Error bounds on the number of promoted electrons in quartet MgAs

MgAs has a bond of 2.67 Å, with z pointing from Mg to As. Ĥ is the Coulomb Hamiltonian of 7 electrons (38 more are frozen) in 8 orbitals: 10σ² 11σ² 5π² 12σ¹ of Hartree–Fock (ROHF) in cc-pVTZ, and the 3 virtual combinations closest to the ANO-RCC-MB space. Its rounded integrals define a finite-basis problem, not the continuum one. Energies are in mEh, with totals counted from E(ROHF) = −2433.852 Eh. The spin-averaged Fock levels are 10σ −675 (87% on As), 11σ −321 (73% on As), 5π −135 (96% on As), 12σ −116 (89% on Mg), 6π 80 (96% on Mg) and 13σ 195 (72% on Mg). Percentages are uncertified weights of orbitals on atoms and, below, of vectors in excitations i → a of the ROHF determinant (only the largest are listed).

ψ is the lowest of 352 ⁴A₂ states (in C₂v), and A is the number of promoted electrons, the total occupation of the orbitals that ROHF leaves empty. Operators are projected on these states. Atomic orbitals are the valence ANO-RCC-MB functions, projected on the active orbitals and Löwdin-orthogonalized. Enclose ⟨A⟩ in ψ from the means E, a and standard deviations σ, Δ of Ĥ, A in trial states φ: configuration interaction truncated by excitation rank. A sharp floor under the second level may be used. Bounds are rounded outwards. Widths are taken from the printed bounds; other table entries, intermediate steps and diagnostics use unrounded values.

As an exception, ratios quoted in the text come from the printed numbers. Bounds on sin θ are rounded up, and the worst-case cos θ down.

The one-electron matrix of A has the rounded eigenvalues 0 (×5), 1 (×3). Filling the unrounded ones from either end with 5 up spins and 2 down spins gives A₋ = 0 ≤ A ≤ A₊ = 5. The determinant is an eigenstate of A, with Δ = 0, and its σ² = 101² is 14% 11σ² → 13σ², 11% 11σ → 13σ and 9.1% 10σ² → 13σ². The second ⁴A₂ level (67% 11σ → 12σ), rounded down, is β = 72. A verified Cholesky factorization of Ĥ − β plus a rank-one term proves that only ψ lies below it (this step needs the whole matrix, and is not timed below).

Write ψ = φ cos θ + χ sin θ, with χ ⊥ φ. Any admixture of levels above β adds to the spread of φ's energy, so (Temple, Eckart) tan θ ≤ σ/(β − E), which for CISD is 28.02/(72 + 21.3): at worst, sin θ = 0.288 and cos θ = 0.9576. If B ⪰ 0 has mean b in φ, Cauchy–Schwarz gives ⟨B⟩ ≥ ⟨ψ|B|φ⟩²/b ≥ (b cos θ − Δ sin θ)²/b for a positive bracket (Weinhold). Here a = 0.084 and Δ = 0.3579. For B = A the bracket is 0.084×0.9576 − 0.3579×0.288 = −0.023, which adds nothing to A₋. For B = 5 − A the bracket is 4.916×0.9576 − 0.3579×0.288 = 4.604, so ⟨A⟩ ≤ 5 − 4.604²/4.916 ≈ 0.69.

The same steps for each trial state, with the milliseconds taken to find it, give:
φ | dimension | ms | E | σ | a | Δ | sin θ ≤ | lower | upper
ROHF | 1 | <0.1 | 0.0 | 101 | 0.000 | 0 | 0.814 | A₋ | 3.31
CIS | 14 | 0.3 | −5.1 | 94.3 | 0.019 | 0.138 | 0.775 | A₋ | 3.14
CISD | 83 | 0.7 | −21.3 | 28.0 | 0.084 | 0.358 | 0.288 | A₋ | 0.69
CISDT | 220 | 3 | −22.1 | 6.78 | 0.094 | 0.381 | 0.0720 | 0.04 | 0.18
CISDTQ | 330 | 8 | −22.1 | 1.60 | 0.094 | 0.381 | 0.0170 | 0.081 | 0.109

The width at CISDTQ is 30% of 0.0939, the distance from ROHF's 0 to the uncertified true 0.0939.

Diagonalization (uncertified) gives E₀ = −22.08 and ⟨A⟩ = 0.0939, and locates the slack. For some of the trial states, the table compares the bound on sin θ that an exact E₀ would allow with the true value, and then shows what the error χ is made of and how much it changes ⟨A⟩:
φ | E − E₀ | Eckart's √((E − E₀)/(β − E₀)) | true sin θ | χ | cosine of χ and (A − a)φ | linear term, sin 2θ ⟨χ, Aφ⟩ | ⟨A⟩ − a
CISD | 0.83 | 0.095 | 0.034 | 84% triples | 0.27 | 0.0065 | 0.0095
CISDT | 0.031 | 0.019 | 0.0049 | 92% quadruples | 0.065 | 0.00024 | 0.00031
CISDTQ | 0.0013 | 0.0037 | 0.00081 | 97% 5-fold excitations | 0.024 | 1.5×10⁻⁵ | 1.7×10⁻⁵

At CISDT, the bound on sin θ is 15 times the truth: it allows for an error only 94.1 above E₀, while the root-mean-square excitation is 1380. For CISDT, (A − a)φ is 75% doubles and χ mainly quadruples, and taking the two as parallel overstates the linear term 15-fold.

With CISDTQ's sin θ ≤ 0.0170, other observables are bounded too:
observable | range | ROHF | a | Δ | lower | upper
local spin of Mg, S² of the electrons in its valence atomic orbitals | [0, 6] | 1.031 | 0.838 | 0.855 | 0.808 | 0.869
spin population of Mg, n↑ − n↓ on that atom for the largest S_z | [−1, 4] | 0.969 | 0.745 | 0.718 | 0.720 | 0.771

Varying Mg–As, with new orbitals, CISDTQ gives:
Mg–As | β − E | σ | sin θ ≤ | range | a | Δ | lower | upper
2.30 Å | 118 | 1.64 | 0.0139 | [0, 5] | 0.059 | 0.306 | 0.050 | 0.069
2.67 Å | 94 | 1.60 | 0.0170 | [0, 5] | 0.094 | 0.381 | 0.081 | 0.109
4.30 Å | 95 | 0.0836 | 0.000885 | [0, 5] | 0.1531 | 0.529 | 0.1522 | 0.1541

So ⟨A⟩ rises at each step from 2.30 Å to 4.30 Å.